Seven quantum particles joined as a network of 11 bonds: bounds from springs

Seven distinguishable particles of mass 1 move in the one-dimensional continuum at zero total momentum. They are bonded along 12, 15, 23, 25, 27, 34, 37, 45, 46, 56, 67, and H = Σpᵢ²/2mᵢ + Σ_bonds v(r), with ħ = 1. Bound the ground-state energy E for v = √r and v = r⁴.

Bounds are rounded outwards (lower ones down, upper ones up), and the constants in their formulas in the safe direction. Percentages come from the printed numbers.

If the kinetic energy is at least Σap², with each p conjugate to its bond, then E is at least the sum of the lowest levels e(a) of ap² + v. The naive split divides each particle's 1/2m equally among its bonds. Any springs kr²/2 on the bonds give a split that wastes nothing: if their ground state has ⟨r²⟩ = (1/2)D on a bond, then a = kD²/2 and p = Σₗ⟨rₗ·r⟩pₗ/⟨r²⟩ (optimized Hall–Post). In the tables D, a and e are rounded down in turn, and sums count each bond of a row. For k = 1 the normal modes' z = ω² solve (z − 3)(z − 5)(z² − 6z + 7)(z² − 8z + 13) = 0, and are 1.59, 2.27, 3, 4.41, 5, 5.73, so Σω = ΣD ≈ 11.23.
bonds | naive a | D | a
12, 15 | 1/4 + 1/8 = 3/8 | 1.07494 | 0.57774
23, 27, 45, 56 | 1/8 + 1/6 = 7/24 | 0.99292 | 0.49294
25 | 1/8 + 1/8 = 1/4 | 0.93947 | 0.44130
34, 67 | 1/6 + 1/6 = 1/3 | 1.05917 | 0.56092
37, 46 | 1/6 + 1/6 = 1/3 | 1.02456 | 0.52486

For v = √r, scaling gives e(a) ≥ 1.05961 a^(1/5). The best springs obey k ∝ 1/D^(3/4), solved by iteration (0.06 s) and rounded.
bond | naive e | e at k = 1 | tuned k | D | a | e
12 (×2) | 0.870 | 0.94949 | 0.88 | 1.13444 | 0.56625 | 0.94568
23 (×4) | 0.828 | 0.91982 | 0.96 | 1.01948 | 0.49888 | 0.92203
25 | 0.803 | 0.89968 | 1 | 0.96065 | 0.46142 | 0.90774
34 (×2) | 0.850 | 0.94390 | 0.9 | 1.10523 | 0.54969 | 0.94009
37 (×2) | 0.850 | 0.93143 | 0.93 | 1.06073 | 0.52319 | 0.93084
Summing over bonds gives E ≥ 9.255 (naive), 10.22860 (k = 1) and 10.22908 (tuned k). Parabolas α + 0.794 kr²/2 that touch v lie above it, so envelope theory gives Σα + (1/2)Σω ≤ 7.241 + 5.418 × √0.794, and E ≤ 12.069. A Gaussian with variances sD has ⟨H⟩ ≤ 1.3544/s + 9.1705 s^(1/4), so E ≤ 10.318 at s = 0.656. Write it as exp(−ρ²/4s). Any function of this hyperradius ρ sees at most −0.90294∇² + 6.0500 √ρ in 6 dimensions, the operator that reproduces those terms, so E ≤ 10.292.
Thus 10.22908 ≤ E ≤ 10.292. Relative to the best upper bound, the three splits fall short by 10%, 0.62% and 0.61%, and the envelope misses by 17%. Tuning the springs closes under 1% of the gap left at k = 1.

For v = r⁴, scaling gives e(a) ≥ 1.06036 a^(2/3). The best springs obey k ∝ D, solved by iteration (0.05 s) and rounded.
bond | naive e | e at k = 1 | tuned k | D | a | e
12 (×2) | 0.5514 | 0.73554 | 1 | 1.08335 | 0.58682 | 0.74323
23 (×4) | 0.4663 | 0.66168 | 0.94 | 1.01991 | 0.48890 | 0.65806
25 | 0.4208 | 0.61462 | 0.9 | 0.96988 | 0.42330 | 0.59779
34 (×2) | 0.5097 | 0.72119 | 0.99 | 1.07348 | 0.57041 | 0.72930
37 (×2) | 0.5097 | 0.68994 | 0.96 | 1.04585 | 0.52502 | 0.69008
Summing over bonds gives E ≥ 5.4276 (naive), 7.55468 (k = 1) and 7.55525 (tuned k). Parabolas α + 1.68 kr²/2 that touch v lie below it, so envelope theory gives Σα + (1/2)Σω ≥ −1.7901 + 5.5040 × √1.68, and E ≥ 5.3438. A Gaussian with variances sD has ⟨H⟩ ≤ 1.3761/s + 35.824 s², so E ≤ 7.7078 at s = 0.268. Functions of its hyperradius see at most −0.91740∇² + 0.74634 ρ⁴ in 6 dimensions, so E ≤ 7.6462.
Thus 7.55525 ≤ E ≤ 7.6462. Relative to the best upper bound, the three splits fall short by 29%, 1.2% and 1.2%, and the envelope misses by 30%. Tuning the springs closes under 1% of the gap left at k = 1.